Bounds on the magnetization curve of the spin-1/2 Heisenberg antiferromagnet on a modulated triangular lattice, J = (1, 3/4, 1/4, 1/4)

Spins 1/2 sit on an infinite triangular lattice with a periodic pattern of couplings. Its 2D cell has four sites (A1 to A3, B), and B(1,−1) is B shifted by (1,−1) cells. Each cell's twelve bonds form four symmetry classes:
class 1, J₁ = 1: A1–B, A2–B, A3–B(1,−1) (making three-arm stars)
class 2, J₂ = 3/4: A1–A2(0,1), A1–A3(0,1), A2–A3 (making triangles)
class 3, J₃ = 1/4: A1–B(1,0), A2–B(0,−1), A3–B (making three-arm stars)
class 4, J₄ = 1/4: A1–A2(1,0), A1–A3, A2–A3(−1,0) (making triangles)
H = Σ J Sᵢ·Sⱼ − h Σ Sᶻᵢ counts each bond once, with ħ = 1. Bound the ground-state energy per site e at every h ≥ 0, and the field h* at which all spins become polarized.

Decimal bounds and ranges are rounded outwards (lower ends down, upper ends up), the cone's coefficient of sin²θ up and its highest h down. Gaps and the trial energy's size come from the rounded bounds.

Let c₁, c₂, c₃, c₄ be the mean of ⟨S·S⟩ over each class, and m that of ⟨Sᶻ⟩, which by site letter is m = (3/4)m(A) + (1/4)m(B). Then e = (3/4)c₁ + (9/16)c₂ + (3/16)c₃ + (3/16)c₄ − hm. A piece with total spin T has Tᶻ ≤ T, so any rising line under its levels, plotted against T, is an operator inequality in Tᶻ. Averaged over the piece's symmetry copies, it holds for these means in any state. S₁, S₂, … are a piece's spins as listed, and a sum of spins shares its letter with its quantum number.

The bond A1–B has levels −3/4, 1/4 at T = 0, 1, so c₁ ≥ max[−3/4, m(A) + m(B) − 3/4].
The bond A1–A2(0,1) likewise gives c₂ ≥ max[−3/4, 2m(A) − 3/4].
The bond A1–B(1,0) likewise gives c₃ ≥ max[−3/4, m(A) + m(B) − 3/4].
The bond A1–A2(1,0) likewise gives c₄ ≥ max[−3/4, 2m(A) − 3/4].
(a) On the triangle {A1, A3, B}, T = S₁+S₂+S₃ gives S₁·S₂ + S₁·S₃ + S₂·S₃ = (1/2)T(T+1) − 9/8. Its lowest level for each T is −3/4, 3/4 at T = 1/2, 3/2, and Tᶻ averages to 2m(A) + m(B). So
  c₁ + c₃ + c₄ ≥ max[−3/4, 3m(A) + (3/2)m(B) − 3/2].
(b) The triangle {A1, A2(0,1), A3(0,1)} has the levels of (a), and Tᶻ averages to 3m(A). So
  3c₂ ≥ max[−3/4, (9/2)m(A) − 3/2].
(c) On the three-arm star {B, A1, A2, A3(−1,1)}, K = S₂+S₃+S₄ and T = S₁+K give S₁·K = (1/2)T(T+1) − (1/2)K(K+1) − 3/8. Its lowest level for each T is −3/4, −5/4, 3/4 at T = 0, 1, 2, and Tᶻ averages to 3m(A) + m(B). So
  3c₁ ≥ max[−5/4, 6m(A) + 2m(B) − 13/4].

Minimizing e under these, with c₁ ≤ 1/4, c₂ ≤ 1/4, c₃ ≤ 1/4, c₄ ≤ 1/4, |m(A)| ≤ 1/2 and |m(B)| ≤ 1/2, gives a broken line:
h | optimal c₁, c₂, c₃, c₄ | optimal m(A), m(B) | e ≥
0 to 9/4 | −5/12, −1/4, 1/12, −5/12 | 1/6, 1/6 | −33/64 − (1/6)h
9/4 to 3 | −5/12, 0, 0, −1/12 | 1/3, 0 | −21/64 − (1/4)h
above 3 | 1/4, 1/4, 1/4, 1/4 | 1/2, 1/2 | 27/64 − (1/2)h
As e is concave in h, and its slope is at least −1/2, only the corners need proof, each by a positive combination of the inequalities:
  h = 0: e = (3/16)(c₁ + c₃ + c₄) + (9/16)c₂ + (9/16)c₁ ≥ −9/64 − 9/64 − 15/64 = −33/64
  h = 9/4: e = (9/32)(c₁ − m(A) − m(B)) + (3/32)(2c₁ + 2c₃ + 2c₄ − 6m(A) − 3m(B)) + (9/32)(2c₂ − 3m(A)) + (9/32)c₁ ≥ −27/128 − 9/32 − 9/32 − 15/128 = −57/64
  h = 3: e = (9/32)(c₁ − m(A) − m(B)) + (3/32)(2c₁ + 2c₃ + 2c₄ − 6m(A) − 3m(B)) + (9/32)(2c₂ − 3m(A)) + (3/32)(3c₁ − 6m(A) − 2m(B)) ≥ −27/128 − 9/32 − 9/32 − 39/128 = −69/64

Trial states give upper bounds. In the cone state the spins have azimuth 0° at A1, 0° at A2, 120° at A3, 195° at B, advancing by 240° and 120° per cell along the axes, and one polar angle θ. So e ≤ −0.2627 sin²θ + (27/64) cos²θ − (1/2)h cos θ, which is least at cos θ ≈ 0.3652 h, up to 1.
State 1 has all spins up: c₁ = 1/4, c₂ = 1/4, c₃ = 1/4, c₄ = 1/4 and m = 1/2, so e ≤ 27/64 − (1/2)h.

The pieces are added one at a time below. Gaps are relative to 0.262, the size of the trial energy at h = 0. The last column is what the inequalities allow once e is at most the trial energy, before that is rounded.
h | e ≥ from bonds | with (a) | with (b) | with (c) | e ≤ | gap | m over its saturated value
0 | −1.266 | −0.985 | −0.704 | −0.516 | −0.262 (cone) | 97% | ≤ 0.55
0.5 | −1.266 | −0.985 | −0.745 | −0.599 | −0.285 (cone) | 120% | ≤ 0.64
1 | −1.266 | −0.985 | −0.787 | −0.683 | −0.353 (cone) | 126% | ≤ 0.73
1.5 | −1.266 | −0.985 | −0.829 | −0.766 | −0.468 (cone) | 114% | ≤ 0.82
2 | −1.266 | −0.985 | −0.922 | −0.849 | −0.627 (cone) | 85% | 0.11 to 0.91
2.5 | −1.266 | −1.047 | −1.047 | −0.954 | −0.833 (cone) | 46% | 0.25 to 0.98

Above h = 3 the lower bound equals the polarized state's energy, so h* ≤ 3. The cone is lower than that state up to h = 2.738. So 2.738 ≤ h* ≤ 3.000.